Making a bootstrap see the offset charge of a Cooper-pair box with Josephson energy −6 cos φ

An island has H = 4(n − g)² + V in units of e²/2C, with V = −6 cos φ and offset charge g = 0.25. The phase has period 2π, and n = −i d/dφ counts Cooper pairs, with no cut-off. Bound the ground energy E₀.

Bounds, including those on ε and the shift, are rounded outwards (lower ones down, upper ones up). Gaps and percentages come from the printed numbers.

The charging energy is 4n² − 2n + 0.25. With u = exp(iφ), n − g has the same commutators as n, so squares alone can't prove more than the ground energy at g = 0. But charges are integers, which makes P = n(n − 1) nonnegative.

The bound that ignores the offset is min ε, where ε is the local energy of any exp F at g = 0. Take
  F = 0.7 cos φ
  ∂F = −0.7 sin φ
  ε = −0.98 − 3.2 cos φ + 0.98 cos 2φ
A sum of squares proves ε ≥ −3.27, so E₀ ≥ −3.27. With more harmonics,
  F = 0.95 cos φ − 0.05 cos 2φ
  ε = −1.825 − 1.82 cos φ + 1.005 cos 2φ − 0.38 cos 3φ + 0.02 cos 4φ
Now ε ≥ −3.01, so E₀ ≥ −3.01. On the charge states −1, 0, 1, 2,
  H = [6.25, −3, 0, 0; −3, 0.25, −3, 0; 0, −3, 2.25, −3; 0, 0, −3, 12.25],
and the vector (0.33, 1, 0.68, 0.14) gives E₀ ≤ −2.778.

Level L imposes ⟨O†O⟩ ≥ 0 on products of up to L of V's exponentials, or up to L − 1 and one charge, and ⟨O†PO⟩ ≥ 0 on products of up to L − 1. The duals are checked exactly. The gap is the distance to the best upper bound, relative to the shift E₀(g) − E₀(0) ≈ 0.0242.

L | free moments | lower bound without P | with P | gap | seconds
1 | 5 | −3.245 | −3.245 | 18 | 0.01
2 | 11 | −2.880 | −2.865 | 2.3 | 0.02
3 | 17 | −2.8438 | −2.8167 | 0.27 | 0.02
4 | 23 | −2.8364 | −2.81103 | 0.033 | 0.03
5 | 29 | −2.83476 | −2.810315 | 0.0034 | 0.07
6 | 35 | −2.834450 | −2.8102396 | 3.0×10⁻⁴ | 0.09
7 | 41 | −2.8344007 | −2.81023293 | 2.3×10⁻⁵ | 0.1
8 | 47 | −2.8343932 | −2.810232408 | 1.8×10⁻⁶ | 0.2

A trial state with |n| ≤ 30 gives E₀ ≤ −2.810232365. At g = 0, the last bound without P and a similar trial state put E₀(0) in [−2.8343932, −2.834391889], so the shift lies in [0.02415948, 0.02416084]. At level 2 the heaviest term with P is about 1.0 O†PO, with O ≈ 1 − 0.2u − 0.3u⁻¹, rounded to tenths and without any smaller terms.

kept at level 5 (selected cases) | lower bound | part of the full gain
no P | −2.83476 | 0%
only ⟨P⟩ ≥ 0 | −2.83476 | 0%
⟨O†PO⟩ with up to one exponential | −2.82920 | 22.7%
⟨O†PO⟩ with up to two exponentials | −2.81436 | 83.5%
⟨O†PO⟩ with up to three exponentials | −2.81102 | 97.1%
everything | −2.81032 | 100%

The last optimum without P has ⟨n⟩ = g and ⟨n(n − 1)⟩ = 0.15, so ⟨P⟩ ≥ 0 by itself doesn't exclude it.

As the offset varies:

g | E₀, from level 5 and a trial state
0.1 | [−2.83028, −2.82982]
0.2 | [−2.81796, −2.81776]
0.3 | [−2.802665, −2.802628]
0.4 | [−2.7901892, −2.7901818]
0.5 | [−2.7853824, −2.7853796]